Bose–Hubbard model on the triangular lattice at filling 1/2

Each site of the infinite triangular lattice holds any number of bosons, n = b†b. A site has 6 neighbours.
H = −Σ_⟨ij⟩ K_ij + Σ u_i, with K_ij = b_i†b_j + h.c. and u = 20n(n − 1).
Bound e, the lowest energy per site at mean density ⟨n⟩ = 1/2.

Bounds and percentage ranges are rounded outwards (lower ends down, upper ends up), and the tail's coefficients down. Gaps and other percentages come from the printed numbers.

Anderson's bound writes H as a sum of overlapping cluster Hamiltonians h, each at least its lowest level. Single bonds need no chemical potential here. Each h conserves N = Σ n, so small N can be diagonalized (levels at or near the minimum are rounded down, to certified floors). For the tail of large N, h is bounded by a sum of one-site floors, since ±K_ij ≤ n_i + n_j.
A bond has h = −K₁₂ + (1/6)(u₁ + u₂). On |1, 1⟩, |2, 0⟩ (symmetrized) it is [0, −2; −2, 20/3]. For N = 0…2 the lowest levels are 0, −1.0001, −0.554. For whole n the floor is (10/3)n² − (13/3)n ≥ 5n − 6 on each end, so h ≥ 5N − 12, which is at least 3 from N = 3 on. So e ≥ 3 × (−1.0001) ≥ −3.001.

For the star of bonds around a site, let h be 0.51u + 0.58n at the centre, plus the mean of 0.49u + 0.51n − 3K over its 6 neighbours. For N = 0…8 the lowest levels are 0, −0.917, −1.287, −1.4492, −1.4493, −1.287, −0.916, 0.015, 2.676. For whole n the floor is 10.2n² − 12.62n ≥ 3n − 5.42 on the centre and (49/30)n² − 2.0484n ≥ 3n − 3.5635 on each of 6 tips, so h ≥ 3N − 26.801, which is at least 0.199 from N = 9 on. The stars add up to H with u replaced by u + 1.09n, so e ≥ −0.545 − 1.4493 ≥ −1.995.

Trial states bound e from above. The best Gutzwiller product of one-site states that was found has probabilities P(0), P(1), … ≈ 0.506, 0.488, 0.006, <0.001, … with |⟨b⟩| = 0.57. From its unrounded amplitudes, on-site energy 0.2358 and hopping −1.9706 give e ≤ −1.734. Products of clusters of 2 sites, holding 1/6 of the bonds, give −1.747. Those of 3 sites, holding 1/3 of the bonds, give −1.762. Those of 4 sites, holding 5/12 of the bonds, give −1.771.

In the table, a cluster's bonds first have equal weights within a class, each with its share of its ends. Then each u, n and bond gets its own weight. The chemical potential is optimized for every entry. Sectors up to the listed N are certified one by one, on symmetric states, which hold the lowest level by Perron–Frobenius. A double star is a bond and every bond that touches it. A star's rim is the bonds among its tips. Gaps from the reweighted bounds to −1.771 are relative to T = 2.00, the size of the hopping energy in the cluster product.
clusters | sites | N ≤ | states in the largest sector | e ≥ (equal) | e ≥ (reweighted) | gap | seconds
bonds | 2 | 24 | 13 | −3.001 | −3.001 | 62% | 0.06
triangles | 3 | 5 | 5 | −2.253 | −2.253 | 24% | 0.03
two triangles on one bond | 4 | 6 | 30 | −2.258 | −2.245 | 24% | 0.09
stars | 7 | 10 | 125 | −1.995 | −1.995 | 11% | 0.1
stars with their rims | 7 | 10 | 772 | −2.019 | −1.992 | 11% | 0.4
double stars | 10 | 14 | 22913 | −1.967 | −1.958 | 9.4% | 8

Once averaged over the lattice's symmetries, a state has the same ⟨n⟩, ⟨u⟩ and ⟨K⟩ throughout each class, and reweighting exploits that. The optimum of the equally weighted double stars has these uncertified averages:
part | averages | its best share of the class's u or K
α: 2 sites of degree 6 | ⟨n⟩ = 0.50, ⟨u⟩ = 0.227 | 0.60
β: 6 sites of degree 1 | ⟨n⟩ = 0.50, ⟨u⟩ = 0.208 | 0.24
γ: 2 sites of degree 2 | ⟨n⟩ = 0.49, ⟨u⟩ = 0.214 | 0.16
1 bond α–α | ⟨K⟩ = 0.67 | 0.18
6 bonds α–β | ⟨K⟩ = 0.74 | 0.49
4 bonds α–γ | ⟨K⟩ = 0.72 | 0.33
After reweighting, ⟨u⟩ = 0.220 on sites and ⟨K⟩ = 0.73 on bonds. Leaving the weights of n, of u or of the bonds unoptimized gives −1.958, −1.960 or −1.967. With all weights free, also making equivalent sites agree on every P(n) up to n = 4 adds nothing visible. At the reweighted optimum (−1.958) the 10-site cluster has N = 5, and P(n) ≈ 0.506, 0.489, 0.005, <0.001, … on a site of degree 6, against 0.506, 0.488, 0.006, <0.001, … in the cluster product. Thus −1.958 ≤ e ≤ −1.771, and the Gutzwiller bound is too high by 1.8% to 12% of T.

With the hopping scaled by s, using reweighted stars with their rims:
s | e ≥ | Gutzwiller e ≤ | its largest |⟨b⟩|
1/4 | −0.452 | −0.389 | 0.52
1/2 | −0.937 | −0.807 | 0.54
3/4 | −1.451 | −1.256 | 0.56
5/4 | −2.557 | −2.241 | 0.59
3/2 | −3.143 | −2.774 | 0.60
2 | −4.368 | −3.908 | 0.63
As e is concave in s, the true hopping energy at s = 1 is at least (−4.368 + 1.771)/1 = −2.597 and at most (−1.771 + 0.452)/0.75 < −1.758.